Raising a lower bound a few operators at a time: 5 electrons in 4 orbitals of CO⁻ at 1.55 Å

CO⁻, with its nuclei 1.55 Å apart along z. We keep 5 electrons in 4 localized ROHF/cc-pVTZ orbitals of the doublet, and freeze the other 10. Filled in the mean field: 1 = px(O), 2 = πy(C–O). Half filled: 3 = px(C). Empty: 4 = πy*(C–O).

Let a_p and b_p remove an up and a down electron from orbital p, and E_pq = a_p†a_q + b_p†b_q. Then H = Σ h_pq E_pq + ½ Σ (pq|rs) (E_pq E_rs − δ_qr E_ps) is defined by these rounded integrals, with h_pq = h_qp and (pq|rs) = (qp|rs) = (rs|pq). Any others are set to zero. That can drop small repulsion integrals, apart from their mean field, which we add to h. With that and the rounding, this H is only a model of the active space. Energies are in millihartree.
h11 = −2302, h22 = −2215, h33 = −1406, h44 = −1531, h13 = 214, h24 = 311
(11|11) = 669, (11|22) = 574, (11|33) = 351, (11|44) = 383, (22|22) = 598, (22|33) = 345, (22|44) = 409, (33|33) = 515, (33|44) = 480, (44|44) = 550
(12|12) = 28, (13|13) = 60, (14|14) = 8, (23|23) = 6, (24|24) = 102, (34|34) = 24
(11|13) = −112, (11|24) = −125, (22|13) = −80, (22|24) = −123, (33|13) = 52, (33|24) = 54, (44|13) = 29, (44|24) = 50
(12|14) = −11, (12|23) = −6, (12|34) = 9, (13|24) = 64, (14|23) = 7, (14|34) = 4, (23|34) = 7

E₀ is the lowest energy of this finite-basis H for N↑ = 3 up and N↓ = 2 down electrons. Write u_p = a_p†a_p and d_p = b_p†b_p for the occupations. ⟨H⟩ is linear in the moments, the expectation values of normal-ordered products, which make up the reduced density matrices (RDMs). As H is real, we can take the state to be real, so that a product and its adjoint have the same moment. Minimizing ⟨H⟩ over all values of the moments that meet a chosen set of necessary conditions is a semidefinite program, and gives a lower bound (the variational 2-RDM method, or bootstrap).

The N-representability conditions that we impose are:
- Sum rules: ⟨(N↑ − 3)X⟩ = ⟨(N↓ − 2)X⟩ = 0, where X is 1, a_p†a_q or b_p†b_q.
- Box bounds: a product of occupations has a moment between 0 and 1, and any other moment is within ±0.5.
- ⟨A†A⟩ ≥ 0 for each single operator A that is a product of one or two creators or annihilators.
- The square O†O has ⟨O†O⟩ ≥ 0 for every real combination O of the operators in a chosen basis, so that their moment matrix ⟨A†B⟩ is positive semidefinite. It has a block for each way of changing N↑ and N↓: a†a (with b†b and 1), a†b, b†a, aa, ba, bb, a†a†, a†b†, b†b†, a, b, a† and b†. Complete blocks give the P (pair), Q (hole pair) and G (particle–hole) conditions.

This H is small enough to diagonalize, so we do that first. To make a trial state, we take the main kets of the exact lowest state, and optimize and round their amplitudes. This trial state, which we don't normalize, gives an upper bound. In its kets, pq creates the singlet pair a_p†b_q† + a_q†b_p†, pp creates a_p†b_p†, and a lone p creates a_p†.
ψ = 100|11 22 3⟩ − 15|11 44 3⟩ + 11|11 24 3⟩ + 7|24 33 1⟩ + 6|11 34 2⟩ − 4|22 33 1⟩ − 4|33 44 1⟩ − 2|12 33 4⟩ + 2|22 44 1⟩
Its energy is U ≈ −5632.738, and its correlation energy, counted from its first ket, is 26. The orbitals hold 1.98, 1.92, 1.02 and 0.08 electrons. By the gap we mean U minus the lower bound, and by a gain or loss a rise or fall of the lower bound. We also solve with complete blocks beforehand, and use that bound and E₀ to judge our progress and decide when to stop.

We start with the operators that act only within orbitals {1, 3} or {2, 4}:
Complete blocks: a, b, a†, b†
Block a†a: 1, u1, a1†a3, u2, a2†a4, a3†a1, u3, a4†a2, u4, d1, b1†b3, d2, b2†b4, b3†b1, d3, b4†b2, d4
Block a†b: a1†b1, a1†b3, a2†b2, a2†b4, a3†b1, a3†b3, a4†b2, a4†b4
Block b†a: b1†a1, b1†a3, b2†a2, b2†a4, b3†a1, b3†a3, b4†a2, b4†a4
Block aa: a3a1, a4a2
Block ba: b1a1, b3a1, b2a2, b4a2, b1a3, b3a3, b2a4, b4a4
Block bb: b3b1, b4b2
Block a†a†: a1†a3†, a2†a4†
Block a†b†: a1†b1†, a1†b3†, a2†b2†, a2†b4†, a3†b1†, a3†b3†, a4†b2†, a4†b4†
Block b†b†: b1†b3†, b2†b4†
The bound is then −5647.58.

At each step we look for single operators or small groups that would rule out the current minimizer, and shortlist them, mainly by cheap estimates that use ψ. We try each candidate by solving again, and keep the one that raises the bound most per operator. Those that we show or work through are picked afterwards: the winner, and a sample that favours large gains and violations. Choices are made before rounding, and ties or very near ties are broken arbitrarily. Gains, losses and computed bounds follow from the rounded gaps, so a very small gain or loss shows as zero. Moments, matrix entries, weights and other diagnostics are each rounded from unrounded values, so they can disagree in the last digits, or show as zero when small. Numbers are computed in floating point unless they are called proved. Proved bounds are rounded outwards, and the windows between them come from the printed numbers, as do percentages. By the minimizer we mean the optimal moments, taken near their analytic centre if they aren't unique.

The dual solution is a certificate: it writes ⟨H⟩ as the bound plus nonnegative terms, such as weighted squares. A term's slack is its value in ψ, so the slacks add up to the gap and show where the bound, or ψ, falls short. In a tight certificate, an operator's square can therefore have a large weight only if the operator nearly annihilates ψ. A certificate's split into squares isn't unique, so squares that we quote in different places can come from different splits. In tables, O combines the new operators, and perhaps some already in the basis, so that its square has a negative average at the minimizer.

Step 1. The gap is 14.84. We try 22 candidates, and show 9.
Terms with most slack, taking at most one from each block: the square of u3 + 0.99 d3 + 0.83 b1†b3 − 1.15 + … with weight 145 has 9.5.
add | O | ⟨O†O⟩ | in ψ | gain
a1†a4, b1†b2, b1†b4 | b1†b4 − 0.7 a1†a4 + 0.4 b1†b2 | −0.035 | 0.0048 | 1.06
a1†a4, b1†b4, b3†b2 | b1†b4 − 0.5 a1†a4 − 0.1 b3†b2 | −0.027 | 0.0032 | 1.07
a2†a3, b2†b3, b4†b3 | b2†b3 − 0.5 a2†a3 − 0.4 b4†b3 | −0.026 | 0.0080 | 0.62
a1†b4, a2†b3, a4†b3 | a2†b3 − 0.8 a4†b3 − 0.7 a1†b4 | −0.067 | 0.0034 | 1.46
a2†b3, a4†b1 | a2†b3 − 0.2 a4†b1 | −0.023 | 0.014 | 2.36
a2†b3, a4†b3 | a2†b3 − a4†b3 | −0.044 | 0.0032 | 1.09
a1†a4†, a2†a3† | a1†a4† + a2†a3† | −0.060 | 0 | 3.48
a1†b2†, a2†b1† | a1†b2† + a2†b1† | −0.046 | 0.013 | 1.54
a1†b2†, a2†b1†, a4†b1† | a1†b2† + 0.9 a2†b1† − 0.9 a4†b1† | −0.12 | 0.005 | 2.94
We keep a1†a4† and a2†a3†.

Step 2. The gap is 11.36. We try 22 candidates, and show 11.
(a) The minimizer has ⟨d1d2⟩ = 0.90 (0.96 in ψ). For A = b1†b2†, B = b1†b4† and C = b3†b4†,
⟨A†A⟩ = 1 − ⟨d1⟩ − ⟨d2⟩ + ⟨d1d2⟩ = 0
⟨A†B⟩ = −⟨b2†b4⟩ + ⟨d1b2†b4⟩ = 0.023, ⟨B†B⟩ = 1 − ⟨d1⟩ − ⟨d4⟩ + ⟨d1d4⟩ = 0.05
⟨A†C⟩ = ⟨b1†b2†b4b3⟩ = −0.10, ⟨B†C⟩ = −⟨b1†b3⟩ + ⟨d4b1†b3⟩ = −0.06, ⟨C†C⟩ = 1 − ⟨d3⟩ − ⟨d4⟩ + ⟨d3d4⟩ = 0.90
So O = A − 0.3B + 0.1C has ⟨O†O⟩ = −0.017, against 0.0022 in ψ.
Adding b1†b2†, b1†b4† and b3†b4† gains 1.27, though none of them helps alone.
(b) The minimizer has ⟨u2d1⟩ = 0.90 (0.95 in ψ) and ⟨a1†b2†b1a2⟩ = −0.020 (0.002 in ψ; coefficient 56 in ⟨H⟩, counting every term with this moment). For A = a2†b1†, B = a1†b2† and C = a4†b3†,
⟨A†A⟩ = 1 − ⟨u2⟩ − ⟨d1⟩ + ⟨u2d1⟩ = 0
⟨A†B⟩ = ⟨a1†b2†b1a2⟩ = −0.020, ⟨B†B⟩ = 1 − ⟨u1⟩ − ⟨d2⟩ + ⟨u1d2⟩ = 0
⟨A†C⟩ = ⟨a2†b1†b3a4⟩ = −0.12, ⟨B†C⟩ = ⟨a1†b2†b3a4⟩ = −0.04, ⟨C†C⟩ = 1 − ⟨u4⟩ − ⟨d3⟩ + ⟨u4d3⟩ = 0.79
So O = A + 0.7B + 0.2C has ⟨O†O⟩ = −0.056, against 0.011 in ψ.
Adding a1†b2†, a2†b1† and a4†b3† gains 3.00, though none of them helps alone.
Gains from other candidates: a1†a4, b1†b4 and b3†b2 → 1.14; a1†b4, a2†b3 and a4†b1 → 2.03; a2†b1, a2†b3 and a4†b1 → 2.49; a2†b3 and a4†b1 → 1.79; b2b1, b3b2 and b4b3 → 1.27; a1†a2† → 0.41; a3†a4† → 0.41; a1†b2† and a2†b1† → 1.05; a2†b1† and a4†b3† → 1.69.
We keep a1†b2†, a2†b1† and a4†b3†. To see why a2†b1† and a4†b3† go together, note that a2†b1†|24 33 1⟩ = −a4†b3†|11 22 3⟩ and a2†b1†|12 33 4⟩ = a4†b3†|11 22 3⟩. In ψ, |24 33 1⟩, |12 33 4⟩ and |11 22 3⟩ have amplitudes 7, −2 and 100, so they cancel in a2†b1† + 0.09 a4†b3†. Its square averages to 0.0019 in ψ, against 0.0092 for a2†b1† alone. The new certificate has a4†b3† in the square of a2†b1† + 0.41 a1†b2† + 0.1 a4†b3†, with weight 164, and its cross terms with a4†b3† supply 32 of the coefficient 128 of ⟨a2†b1†b3a4⟩ in ⟨H⟩.

Step 3. The gap is 8.36. We try 22 candidates, and show 9.
Slack in each block or other part of the certificate, leaving out any that rounds to zero: box bounds 0.2, single operators 0.6, a†a 5.9, a†b 0.2, b†a 0.6, ba 0.2, a†b† 0.7.
Terms with most slack: the square of u3 + 0.94 d3 + 0.94 b1†b3 − 1.02 + … with weight 131 has 5.0.
(a) The minimizer has ⟨d1d2⟩ = 0.899 (0.96 in ψ), ⟨d1⟩ = 0.957, ⟨d2⟩ = 0.942, ⟨d3⟩ = 0.05, ⟨d4⟩ = 0.06, ⟨d3d4⟩ = 0 and ⟨b1†b2†b4b3⟩ = −0.117. For O = b1†b2† + 0.1 b3†b4†,
⟨O†O⟩ = [1 − ⟨d1⟩ − ⟨d2⟩ + ⟨d1d2⟩] + 0.01[1 − ⟨d3⟩ − ⟨d4⟩ + ⟨d3d4⟩] + 0.2⟨b1†b2†b4b3⟩ = 0.0000 + 0.0089 − 0.0234 = −0.0145, against 0.0033 in ψ.
Adding b1†b2† and b3†b4† gains 1.22, though neither helps alone.
(b) The minimizer has ⟨d4b1†b3⟩ = −0.026 (−0.009 in ψ; coefficient 50 in ⟨H⟩), ⟨d3d4⟩ = 0 (0.006 in ψ), ⟨d1d4⟩ = 0.06 and ⟨d1b2†b4⟩ = 0.04. For O = b4b3 + 0.3 b4b1 + 0.1 b2b1,
⟨O†O⟩ = ⟨d3d4⟩ + 0.09⟨d1d4⟩ + 0.01⟨d1d2⟩ + 0.6⟨d4b1†b3⟩ + 0.2⟨b1†b2†b4b3⟩ + 0.06⟨d1b2†b4⟩ = 0.000 + 0.005 + 0.009 − 0.016 − 0.023 + 0.002 = −0.023, against 0.0019 in ψ.
Adding b2b1, b4b1 and b4b3 gains 2.20, though none of them helps alone.
(c) The minimizer has ⟨u2u3⟩ = 0.826 (0.95 in ψ), ⟨u2a1†a3⟩ = 0.026 (−0.001 in ψ; coefficient −148 in ⟨H⟩), ⟨u1⟩ = 0.987, ⟨u2⟩ = 0.956, ⟨u3⟩ = 0.870, ⟨u1u2⟩ = 0.944 and ⟨a1†a3⟩ = 0.013. For O = a1†a2† + a2†a3†,
⟨O†O⟩ = [1 − ⟨u1⟩ − ⟨u2⟩ + ⟨u1u2⟩] + [1 − ⟨u2⟩ − ⟨u3⟩ + ⟨u2u3⟩] + 2[⟨a1†a3⟩ − ⟨u2a1†a3⟩] = 0.001 + 0.000 − 0.026 = −0.025, against 0 in ψ.
Adding a1†a2† gains 0.73.
Gains from other candidates: b2†b1, b2†b3 and b4†b1 → 1.00; a2†b1 and a4†b3 → 0.79; a3†a4† → 0.73; a3†b2† and a4†b1† → 1.08; a4†b1† → 0.57; b1†b2†, b1†b4† and b3†b4† → 1.57.
We keep b2b1, b4b1 and b4b3. Note that b4b3|24 33 1⟩ = −b2b1|11 22 3⟩. These kets have amplitudes 7 and 100 in ψ, so they cancel in b4b3 + 0.07 b2b1. Its square averages to 0.0022 in ψ, against 0.0061 for b4b3 alone. The new certificate has b2b1 in the square of b4b3 + 0.25 b4b1 + 0.08 b2b1, with weight 152, and its cross terms with b2b1 supply 25 of the coefficient 114 of ⟨b1†b2†b4b3⟩ in ⟨H⟩.

Step 4. The gap is 6.16. We try 22 candidates, and show 9.
The minimizer has ⟨d2d3⟩ = 0.024 (0.009 in ψ) and ⟨d2b1†b3⟩ = 0.049 (0.028 in ψ; coefficient −148 in ⟨H⟩). For A = b2†b3, B = b2†b1 and C = a4†a3,
⟨A†A⟩ = ⟨d3⟩ − ⟨d2d3⟩ = 0.0107
⟨A†B⟩ = ⟨b1†b3⟩ − ⟨d2b1†b3⟩ = −0.012, ⟨B†B⟩ = ⟨d1⟩ − ⟨d1d2⟩ = 0.041
⟨A†C⟩ = ⟨a3†b2†b3a4⟩ = −0.104, ⟨B†C⟩ = ⟨a3†b2†b1a4⟩ = −0.01, ⟨C†C⟩ = ⟨u3⟩ − ⟨u3u4⟩ = 0.80
So O = A + 0.3B + 0.1C has ⟨O†O⟩ = −0.0062, against 0.0053 in ψ.
Adding a4†a3, b2†b1 and b2†b3 gains 0.12, though none of them helps alone.
Other candidates:
add | O | ⟨O†O⟩ | in ψ | gain
a1†b4, a2†b3 | a1†b4 − 0.8 a2†b3 | −0.025 | 0.0059 | 0.28
a1†b4, a2†b3, a3†b4 | a1†b4 − 0.8 a2†b3 − 0.6 a3†b4 | −0.045 | 0.0076 | 0.67
b3b2 | b4b3 − 0.5 b3b2 + 0.06 b2b1 | −0.0057 | 0.00010 | 0.12
a1†a2† | a1†a2† + a2†a3† | −0.027 | 0 | 0.74
a2†b3† | a2†b1† − 0.4 a2†b3† + 0.1 a4†b3† | −0.0064 | 0.0030 | 0.40
a3†b2† | a2†b1† − 0.8 a3†b2† | −0.017 | 0.0032 | 0.61
a3†b2†, a4†b1† | a2†b1† − 0.8 a3†b2† − 0.8 a4†b1† | −0.051 | 0.0003 | 1.61
a4†b1† | a1†b2† − 0.7 a4†b1† | −0.018 | 0.0023 | 0.73
We keep a3†b2† and a4†b1†. Since a4†b1† puts an electron into the nearly full px(O), it nearly annihilates ψ, and its square averages to only 0.0061 there. The new certificate has a4†b1† in the square of a2†b1† − 0.76 a4†b1† − 0.56 a3†b2† + 0.45 a1†b2† + …, with weight 44, and its cross terms with a4†b1† supply −66 of the coefficient −250 of ⟨d1a2†a4⟩ in ⟨H⟩.

Step 5. The gap is 4.55. We try 22 candidates, and show 8.
(a) The minimizer has ⟨u4⟩ = 0.21 (0.05 in ψ) and ⟨b2†b4⟩ = −0.004 (0.026 in ψ; coefficient 622 in ⟨H⟩). For A = a1†b2†, B = a4†b1†, C = a1†b4† and D = a2†b3†,
⟨A†A⟩ = 1 − ⟨u1⟩ − ⟨d2⟩ + ⟨u1d2⟩ = 0.001
⟨A†B⟩ = ⟨a1†b2†b1a4⟩ = 0.001, ⟨B†B⟩ = 1 − ⟨u4⟩ − ⟨d1⟩ + ⟨u4d1⟩ = 0.006
⟨A†C⟩ = −⟨b2†b4⟩ + ⟨u1b2†b4⟩ = 0.015, ⟨B†C⟩ = ⟨a1†b4†b1a4⟩ = 0.010, ⟨C†C⟩ = 1 − ⟨u1⟩ − ⟨d4⟩ + ⟨u1d4⟩ = 0.021
⟨A†D⟩ = ⟨a1†b2†b3a2⟩ = 0.004, ⟨B†D⟩ = ⟨a2†b3†b1a4⟩ = 0.019, ⟨C†D⟩ = ⟨a1†b4†b3a2⟩ = −0.006, ⟨D†D⟩ = 1 − ⟨u2⟩ − ⟨d3⟩ + ⟨u2d3⟩ = 0.034
So O = A + 0.9B − 0.8C − 0.6D has ⟨O†O⟩ = −0.036, against 0.0002 in ψ.
Adding a1†b4† and a2†b3† gains 1.83, and separately they gain 0.72 and 0.81.
(b) The minimizer has ⟨u1d2⟩ = 0.932 (0.966 in ψ) and ⟨b2†b4⟩ = −0.004 (0.026 in ψ; coefficient 622 in ⟨H⟩). For A = a1†b2† and B = a1†b4†,
⟨A†A⟩ = 1 − ⟨u1⟩ − ⟨d2⟩ + ⟨u1d2⟩ = 0.001
⟨A†B⟩ = −⟨b2†b4⟩ + ⟨u1b2†b4⟩ = 0.015, ⟨B†B⟩ = 1 − ⟨u1⟩ − ⟨d4⟩ + ⟨u1d4⟩ = 0.021
So O = A − 0.5B has ⟨O†O⟩ = −0.0088, against 0.00047 in ψ.
Adding a1†b4† gains 0.72.
(c) The minimizer has ⟨u4d3⟩ = 0.032 (0.013 in ψ), ⟨d1⟩ = 0.967, ⟨d3⟩ = 0.032, ⟨u2d1⟩ = 0.935 and ⟨a2†b3†b1a4⟩ = 0.019. For O = a4†b3 + 0.5 a2†b1,
⟨O†O⟩ = [⟨d3⟩ − ⟨u4d3⟩] + 0.25[⟨d1⟩ − ⟨u2d1⟩] − ⟨a2†b3†b1a4⟩ = 0.0000 + 0.0080 − 0.0190 = −0.0110, against 0.0002 in ψ.
Adding a2†b1 and a4†b3 gains 0.59, though neither helps alone.
Gains from other candidates: a1†b2 and a1†b4 → 0.44; b3b2 → 0.78; a1†a2† → 0.53; a1†a2† and a3†a4† → 0.77; b1†b2†, b1†b4† and b3†b4† → 0.72.
We keep a1†b4† and a2†b3†.

Step 6. The gap is 2.719. We try 17 candidates, and show 7.
Terms with most slack: the square of a2†a4 + 0.99 u3 + 0.94 a1†a3 − 1.32 + … with weight 115 has 1.1; the square of a2†b1† − 0.26 a2†b3† − 0.2 a1†b4† + 0.18 a3†b2† + … with weight 208 has 0.31.
add | O | ⟨O†O⟩ | in ψ | gain
a1†b4, a2†b3 | a1†b4 − 0.7 a2†b3 | −0.0079 | 0.0045 | 0.112
a1†b4, a2†b3, a4†b1 | a2†b3 − 0.8 a1†b4 − 0.1 a4†b1 | −0.013 | 0.0020 | 0.169
b3b2 | b4b3 − 0.8 b3b2 | −0.014 | 0.0023 | 1.037
a1†a2† | a1†a2† + a2†a3† | −0.026 | 0 | 1.262
a3†a4† | a1†a4† + a3†a4† | −0.026 | 0 | 1.262
a3†b4† | a2†b1† − a3†b2† + 0.7 a1†b4† + 0.5 a3†b4† | −0.017 | 0.0009 | 0.383
b1†b2†, b1†b4† | b1†b2† − 0.8 b1†b4† | −0.014 | 0.0023 | 0.717
We keep a1†a2†, which puts a pair into px(O) and πy(C–O).

Step 7. The gap is 1.457. We try 13 candidates, and show 6.
Slack by part: single operators 0.09, a†a 0.69, a†b 0.05, b†a 0.01, ba 0.17, bb 0.13, a†b† 0.31, b†b† 0.01.
Terms with most slack: the square of d3 + 0.88 b2†b4 + 0.83 b1†b3 + 0.64 a1†a3 + … with weight 64 has 0.46; the square of b4a4 + 0.34 b4a2 + 0.32 b3a3 + 0.22 b2a4 + … with weight 72 has 0.17.
add | O | ⟨O†O⟩ | in ψ | gain
a4†a3, b2†b3, b4†b3 | b2†b3 − 0.6 b4†b3 + 0.1 a4†a3 | −0.012 | 0.0059 | 0.496
b2†b3, b4†b3 | b2†b3 − 0.9 b4†b3 | −0.0076 | 0.010 | 0.098
b3b2 | b4b3 − 0.9 b3b2 | −0.0086 | 0.0027 | 0.542
a3†b4† | a1†b2† + 0.6 a4†b1† − 0.5 a3†b2† + 0.5 a3†b4† | −0.0069 | 0.00032 | 0.213
b1†b2†, b1†b4† | b1†b2† − 0.9 b1†b4† | −0.0086 | 0.0027 | 0.259
b1†b2†, b1†b4†, b3†b4† | b1†b2† − 0.7 b1†b4† + 0.1 b3†b4† | −0.0073 | 0.0033 | 0.526
We keep b3b2, which takes a pair from πy(C–O) and px(C).

Step 8. The gap is 0.915. We try 10 candidates.
Slack by part: single operators 0.04, a†a 0.40, a†b 0.03, ba 0.15, bb 0.02, a†b† 0.28.
Terms with most slack: the square of d2 + 0.86 d4 − 0.59 b1†b3 − 1.03 + … with weight 104 has 0.33; the square of b4a4 + 0.37 b4a2 + 0.3 b3a3 + 0.15 b2a4 + … with weight 77 has 0.15.
As a check, we then solve for each operator not yet in block a†a†, with these gains: a3†a4† → 0.027.
And for each not yet in block a†b†: a3†b4† → 0.149.
The best of these is also the best of our candidates. We keep a3†b4†, which puts a pair into px(C) and πy*(C–O). The operator a3†b4† − 3.3 a1†b4† puts an electron into the combination of orbitals φ3 − 3.3φ1 (where φ_p is orbital p), which already holds 1.00 up electrons. So its square averages to only 0.000034 in ψ, against 0.0034 for a3†b4† alone. The new certificate has a3†b4† in the square of a1†b2† + 0.4 a2†b1† − 0.26 a1†b4† + 0.03 a3†b4† + …, with weight 358, and its cross terms with a3†b4† supply 24 of the coefficient 128 of ⟨a1†b2†b4a3⟩ in ⟨H⟩.

Step 9. The gap is 0.766. We try 12 candidates, and show 7.
(a) The minimizer has ⟨d2b1†b3⟩ = 0.039 (0.028 in ψ; coefficient −148 in ⟨H⟩) and ⟨a3†b2†b3a4⟩ = −0.076 (−0.057 in ψ; coefficient 14 in ⟨H⟩). For A = b2†b3, B = b2†b1, C = a4†a3 and D = b4†b1,
⟨A†A⟩ = ⟨d3⟩ − ⟨d2d3⟩ = 0.0087
⟨A†B⟩ = ⟨b1†b3⟩ − ⟨d2b1†b3⟩ = −0.0103, ⟨B†B⟩ = ⟨d1⟩ − ⟨d1d2⟩ = 0.025
⟨A†C⟩ = ⟨a3†b2†b3a4⟩ = −0.076, ⟨B†C⟩ = ⟨a3†b2†b1a4⟩ = 0.003, ⟨C†C⟩ = ⟨u3⟩ − ⟨u3u4⟩ = 0.95
⟨A†D⟩ = −⟨b1†b2†b4b3⟩ = 0.075, ⟨B†D⟩ = −⟨d1b2†b4⟩ = −0.04, ⟨C†D⟩ = ⟨a3†b4†b1a4⟩ = −0.01, ⟨D†D⟩ = ⟨d1⟩ − ⟨d1d4⟩ = 0.96
So O = A + 0.2B + 0.1C − 0.07D has ⟨O†O⟩ = −0.0045, against 0.0027 in ψ.
Adding a4†a3, b2†b1, b2†b3 and b4†b1 gains 0.369.
(b) The minimizer has ⟨u4d3⟩ = 0.0156 (0.0130 in ψ). For A = a4†b3 and B = a2†b1,
⟨A†A⟩ = ⟨d3⟩ − ⟨u4d3⟩ = 0.0032
⟨A†B⟩ = −⟨a2†b3†b1a4⟩ = −0.0150, ⟨B†B⟩ = ⟨d1⟩ − ⟨u2d1⟩ = 0.031
So O = A + 0.4B has ⟨O†O⟩ = −0.0038, against 0.00011 in ψ.
Adding a2†b1 and a4†b3 gains 0.115, though neither helps alone.
(c) The minimizer has ⟨a3†b1†b4a4⟩ = −0.06 (−0.02 in ψ; coefficient 8 in ⟨H⟩) and ⟨u3d4⟩ = 0.0321 (0.0298 in ψ). For A = a3†b4 and B = a4†b1,
⟨A†A⟩ = ⟨d4⟩ − ⟨u3d4⟩ = 0.0021
⟨A†B⟩ = −⟨a3†b1†b4a4⟩ = 0.055, ⟨B†B⟩ = ⟨d1⟩ − ⟨u4d1⟩ = 0.94
So O = A − 0.06B has ⟨O†O⟩ = −0.0011, against 0.0015 in ψ.
Adding a3†b4 and a4†b1 gains 0.014, though neither helps alone.
Gains from other candidates: a4†a3, b2†b3 and b4†b3 → 0.035; a2†b1, a3†b4 and a4†b3 → 0.159; a3†b4 and a4†b3 → 0.001; a3†a4† → 0.022.
We keep a4†a3, b2†b1, b2†b3 and b4†b1. Note that b2†b3|24 33 1⟩ = b4†b1|11 22 3⟩. These kets have amplitudes 7 and 100 in ψ, so they cancel in b2†b3 − 0.07 b4†b1. Its square averages to 0.0060 in ψ, against 0.010 for b2†b3 alone. The new certificate has b4†b1 in the square of b2†b3 + 0.28 b2†b1 + 0.06 a4†a3 − 0.06 b4†b1, with weight 126.

With 19 operators added, the bound is −5633.135 and the gap is 0.397. We stop here, because little is left to gain in this way.

Gains from completing one block: a†a → 0.206; a†b → 0.112; b†a → 0.000; aa → 0.000; ba → 0.000; a†a† → 0.031; b†b† → 0.000.
Completing every block, which gives all of P, Q and G, would leave a gap of 0.133. Adding the T1 and T2 conditions as well, ⟨O†O + OO†⟩ ≥ 0 for every cubic O, would leave 0.117.

To see which of the first 8 choices still matter, we take each out of the final basis in turn:
operators | gain when added | loss if removed now
a1†a4†, a2†a3† | 3.48 | 1.275
a1†b2†, a2†b1†, a4†b3† | 3.00 | 8.37
b2b1, b4b1, b4b3 | 2.20 | 0.813
a3†b2†, a4†b1† | 1.61 | 1.667
a1†b4†, a2†b3† | 1.83 | 1.483
a1†a2† | 1.262 | 0.654
b3b2 | 0.542 | 0.417
a3†b4† | 0.149 | 0.063

A cheaper search takes the candidate with the highest score per operator at each step, without trying the others. Let −v be the lowest eigenvalue that the candidate's block would have at the minimizer, and s the average in ψ of that eigenvector's square. From the same start, each score picks up to 13 operators, and stops sooner if it finds no candidate that fits. These are its picks, and the gap after each:
By the violation v: a1†b2†, a2†b1† and a4†b1† → 11.90; a4†b3† → 9.08; a3†b2† → 8.10; a1†a2† and a3†a4† → 7.65; a3†b4† → 6.79; a2†b3† → 5.69; a1†a4† → 3.98; a4†a3, b2†b3 and b4†b1 → 1.791.
By the relative violation v/(v + s): a1†a2† and a2†a3† → 14.35; a1†a4† → 10.95; a3†a4† → 10.72; a2†b1 and a2†b3 → 9.27; a4†b3 → 8.91; a3†b4 → 8.76; a3†b2 → 8.68; a1†b4 → 7.95; a1†b2 → 7.18; a4†b1 → 3.94.
By their product v²/(v + s): a1†a4† and a2†a3† → 11.36; a1†b2†, a2†b1† and a4†b3† → 8.36; a4†b1† → 7.79; a3†b2† → 7.28; a2†b3† → 6.16; a1†a2† → 4.80; a3†a4† → 4.51; a3†b4† → 3.83; b2b1 and b4b3 → 2.218.
The search above left 1.457 after 13 operators.

The sum-of-squares certificate for the conditions that we chose, rounded to rational numbers and verified in exact arithmetic, proves E₀ ≥ −5633.135. These are some of its main squares:
weight | operator | slack
447 | a2†b1† − 0.19 a4†b1† − 0.19 a2†b3† + 0.06 a4†b3† + … | 0.001
409 | a2†b2† − 0.31 a2†b4† − 0.23 a4†b2† + 0.1 a4†b4† + … | 0.003
138 | a2†a4 + 0.86 b2†b4 + 0.71 b1†b3 − 1.03 + … | 0.029
126 | b2†b3 + 0.28 b2†b1 + 0.06 a4†a3 − 0.06 b4†b1 | 0.116
107 | b4a4 + 0.41 b4a2 + 0.22 b3a3 + 0.16 b2a4 + … | 0.067
58 | b1†b3 − 0.63 b2†b4 − 0.63 d2 + 0.84 + … | 0.015
Since a2†b1† puts an electron into the nearly full px(O), it nearly annihilates ψ, and its square averages to only 0.0092 there.

With the trial state, we have proved −5633.135 ≤ E₀ ≤ −5632.737, a window of 0.398, or 1.5% of ψ's correlation energy. Our earlier diagonalization gave E₀ ≈ −5632.855, so the lower bound is off by 0.280 and the upper by 0.118.